A particle in a wavy disc with the harmonics 4, 5 and 6

A hard wall follows (0.8ρ cos t, ρ sin t), with ρ = 1 − 0.1 cos 4t + 0.05 cos 5t + 0.02 cos 6t. Bound the lowest eigenvalue λ of the continuum −∇² inside.

Bounds, including those on the sums u and v, are rounded outwards (lower ones down, upper ones up). Percentages come from the printed bounds.

The area is 0.80516π, so Faber–Krahn gives λ ≥ 7.182. In polar coordinates, these two sums solve −∇²ψ = k²ψ exactly, for k = 2.71 and 2.88:

u = J₀(2.71r) + 0.01 J₁(2.71r) cos θ − 0.44 J₂(2.71r) cos 2θ + 0.18 J₃(2.71r) cos 3θ − 1.5 J₄(2.71r) cos 4θ + 3.5 J₅(2.71r) cos 5θ + 5.5 J₆(2.71r) cos 6θ
v = J₀(2.88r) + 0.07 J₁(2.88r) cos θ − 0.34 J₂(2.88r) cos 2θ + 0.07 J₃(2.88r) cos 3θ − 1.2 J₄(2.88r) cos 4θ + 2.5 J₅(2.88r) cos 5θ + 3.1 J₆(2.88r) cos 6θ

Along the part of the wall that symmetry doesn't repeat, with each term rounded to four decimals and left out if that gives zero:

t | r, θ | u on the wall | v on the wall
0° | 0.776, 0.0° | 0.1649 + 0.0057 − 0.1651 + 0.0262 − 0.0610 + 0.0311 + 0.0088 = 0.0106 | 0.0911 + 0.0386 − 0.1366 + 0.0118 − 0.0604 + 0.0294 + 0.0070 = −0.0191
15° | 0.785, 18.5° | 0.1515 + 0.0054 − 0.1335 + 0.0152 − 0.0174 − 0.0015 − 0.0034 = 0.0163 | 0.0773 + 0.0363 − 0.1104 + 0.0068 − 0.0172 − 0.0014 − 0.0027 = −0.0113
30° | 0.843, 35.8° | 0.0639 + 0.0044 − 0.0570 − 0.0096 + 0.0653 − 0.0455 − 0.0115 = 0.0100 | −0.0119 + 0.0292 − 0.0466 − 0.0043 + 0.0643 − 0.0428 − 0.0091 = −0.0212
45° | 0.964, 51.3° | −0.1027 + 0.0029 + 0.0445 − 0.0385 + 0.1157 − 0.0191 + 0.0183 = 0.0211 | −0.1753 + 0.0183 + 0.0355 − 0.0169 + 0.1126 − 0.0178 + 0.0144 = −0.0292
60° | 1.045, 65.2° | −0.1975 + 0.0017 + 0.1368 − 0.0483 + 0.0264 + 0.0976 + 0.0392 = 0.0559 | −0.2629 + 0.0099 + 0.1072 − 0.0209 + 0.0254 + 0.0903 + 0.0306 = −0.0204
75° | 0.986, 77.9° | −0.1302 + 0.0009 + 0.1874 − 0.0265 − 0.0915 + 0.0798 − 0.0100 = 0.0099 | −0.2012 + 0.0058 + 0.1489 − 0.0116 − 0.0889 + 0.0742 − 0.0079 = −0.0807
90° | 0.880, 90.0° | 0.0104 + 0.1885 − 0.0944 − 0.0179 = 0.0866 | −0.0653 + 0.1533 − 0.0927 − 0.0141 = −0.0188
105° | 0.891, 102.1° | −0.0047 − 0.0011 + 0.1739 + 0.0214 − 0.0653 − 0.0508 − 0.0057 = 0.0677 | −0.0804 − 0.0070 + 0.1410 + 0.0095 − 0.0641 − 0.0476 − 0.0045 = −0.0531
120° | 0.997, 114.8° | −0.1431 − 0.0018 + 0.1340 + 0.0441 + 0.0227 − 0.0797 + 0.0304 = 0.0066 | −0.2133 − 0.0113 + 0.1062 + 0.0193 + 0.0221 − 0.0740 + 0.0239 = −0.1271
135° | 1.028, 128.7° | −0.1793 − 0.0026 + 0.0460 + 0.0437 + 0.1423 + 0.0253 + 0.0259 = 0.1013 | −0.2465 − 0.0155 + 0.0362 + 0.0190 + 0.1376 + 0.0234 + 0.0203 = −0.0255
150° | 0.917, 144.2° | −0.0410 − 0.0041 − 0.0615 + 0.0115 + 0.0870 + 0.0665 − 0.0184 = 0.0400 | −0.1159 − 0.0261 − 0.0497 + 0.0051 + 0.0850 + 0.0622 − 0.0145 = −0.0539
165° | 0.764, 161.5° | 0.1840 − 0.0054 − 0.1293 − 0.0143 − 0.0158 + 0.0013 − 0.0029 = 0.0176 | 0.1108 − 0.0369 − 0.1072 − 0.0064 − 0.0157 + 0.0012 − 0.0023 = −0.0565
180° | 0.696, 180.0° | 0.2899 − 0.0058 − 0.1437 − 0.0200 − 0.0413 − 0.0187 + 0.0047 = 0.0651 | 0.2213 − 0.0404 − 0.1203 − 0.0091 − 0.0411 − 0.0178 + 0.0038 = −0.0036

A fine grid with a bound on the second derivative proves u ≥ 0.0030 and v ≤ −0.0034 on the whole wall. As v(0) = 1, a nodal domain of v lies inside, so λ ≤ 2.88² = 8.2944. If u were negative somewhere inside, that nodal domain would have the level 2.71², and so by Faber–Krahn an area of at least 0.7874π. For r ≤ 0.15, |Jₘ(x)| ≤ (x/2)ᵐ/m! gives u ≥ J₀(0.4065) − 0.012 > 0. The remaining area 0.78266π is too small. So u is positive, and by Barta λ ≥ 2.71² = 7.3441. Linear programs for the coefficients, which must leave a margin for the gaps in the grid, give:

highest order | lower | upper | gap/upper | time
0 | 5.2 | 12.0 | 57% | 0.2 s
1 | 5.3 | 10.7 | 50% | 0.5 s
2 | 6.26 | 9.15 | 32% | 0.4 s
4 | 6.88 | 8.51 | 19% | 0.4 s
7 | 7.42 | 8.16 | 9.1% | 0.7 s
11 | 7.63 | 7.96 | 4.1% | 1.1 s
17 | 7.73 | 7.86 | 1.7% | 1.6 s

The best lower bound, 7.73, beats Faber–Krahn by 7.6%.